Rydberg blockade on a king's graph with vacancies (19 atoms), at detuning Δ = 2

19 atoms sit on a square grid of spacing 1 (dots are empty):
  1  2  .  3  4  5
  6  7  8  9 10  .
 11 12 13  . 14  .
  . 15 16 17 18 19
A radius of 1.6 blockades 43 pairs. No such pair may be doubly excited. In units of half the Rabi frequency, H = −Σ σˣᵢ − Δk on the allowed configurations, where k counts excited atoms and Δ = 2. Bound the lowest energy E₀.

Bounds, including those on Hψ/ψ, ⟨k⟩ and the cliques' levels, are rounded outwards (lower ones down, upper ones up). Widths come from the printed bounds.

Keeping the blockade only inside the cliques {1,2,6,7}, {3,8,9}, {4,5,10}, {11,12,15}, {13,16,17}, {14,18,19} enlarges the space, which can only lower the energy. Each clique is then a superatom whose drive grows as √size, with lowest level −(2 + √(4 + 4×4))/2 > −3.237 and −(2 + √(4 + 4×3))/2 = −3, so E₀ ≥ −3.237 − 5×3 = −18.237.

Off-diagonal elements are ≤ 0, so E₀ ≥ min Hψ/ψ for any ψ > 0 (Barta). The N(k) configurations with k excitations leave at most F(k) atoms free to be excited. Take ψ = 1ᵏ. Then Hψ/ψ (last column) is lowest for an excited set that leaves the most free:
k | N | such a set | its free atoms | F | −k − 2k − F ≥
0 | 1 | {} | {1…19} | 19 | −19
1 | 19 | {5} | {1,2,3,6,7,8,9,11…19} | 16 | −19
2 | 128 | {3,5} | {1,2,6,7,11…19} | 13 | −19
3 | 382 | {3,5,19} | {1,2,6,7,11,12,13,15,16,17} | 10 | −19
4 | 514 | {3,5,17,19} | {1,2,6,7,11,12,15} | 7 | −19
5 | 279 | {3,5,15,17,19} | {1,2,6,7} | 4 | −19
6 | 49 | {1,3,5,11,13,14} | {} | 0 | −18
So this ψ gives E₀ ≥ −19.00. From above, ψ = 1.4ᵏ weights the rows by N×1.96ᵏ ≈ 1, 37.2, 492, 2876, 7586, 8070, 2778. The unrounded weights give ⟨k⟩ ≥ 4.441, so E₀ ≤ −(2 + 2/1.4)⟨k⟩ ≤ −15.22.

Now let ψ be any function of k. Barta gives E₀ ≥ −18.79 if every ratio r(k) = ψ(k+1)/ψ(k) has F(k)r(k) ≤ 18.79 − 2k − k/r(k−1). Rounding each down:
  r(0) = 18.79/19 → 0.988
  r(1) = (18.79 − 2 − 1/0.988)/16 → 0.986
  r(2) = (18.79 − 4 − 2/0.986)/13 → 0.981
  r(3) = (18.79 − 6 − 3/0.981)/10 → 0.973
  r(4) = (18.79 − 8 − 4/0.973)/7 → 0.954
  r(5) = (18.79 − 10 − 5/0.954)/4 → 0.887
and finally 18.79 − 12 − 6/0.887 ≈ 0.026 ≥ 0. This is a tridiagonal eigenproblem with squared off-diagonals (k+1)F(k) = 19, 32, 39, 40, 35, 24. Rayleigh's upper bound replaces F(k) by its mean (k+1)N(k+1)/N(k), giving 19, 2²×128/19 ≈ 26.9, 3²×382/128 ≈ 26.9, 4²×514/382 ≈ 21.5, 5²×279/514 ≈ 13.6, 6²×49/279 ≈ 6.32.

Barta's and Rayleigh's bounds, each optimized separately, with parameters counted after symmetry and widths relative to the 4.2572 that driving provably gains below −12:
  ψ(k), from the two tridiagonal eigenvalues (6 parameters): [−18.7840, −15.3299], 81%
  a factor per excited atom (19 parameters): [−18.0833, −16.0956], 47%
  × a function of k (24 parameters, 0.1 s): [−17.7266, −16.1026], 38%
  × a factor per free atom (40 parameters, 0.4 s): [−16.7385, −16.2283], 12%
  × pair factors at distance 2 in the blockade graph (83 parameters, 0.7 s): [−16.6377, −16.2336], 9.5%
  eigenvector (all 1372 configurations): [−16.2573, −16.2572]

Eigenvectors also give E₀ ≥ −15.1201 at Δ = 1.75 and −17.4409 at 2.25. By concavity in Δ, the ground state's ⟨k⟩ lies between 4(16.2572 − 15.1201) = 4.5484 and 4(17.4409 − 16.2572) = 4.7348.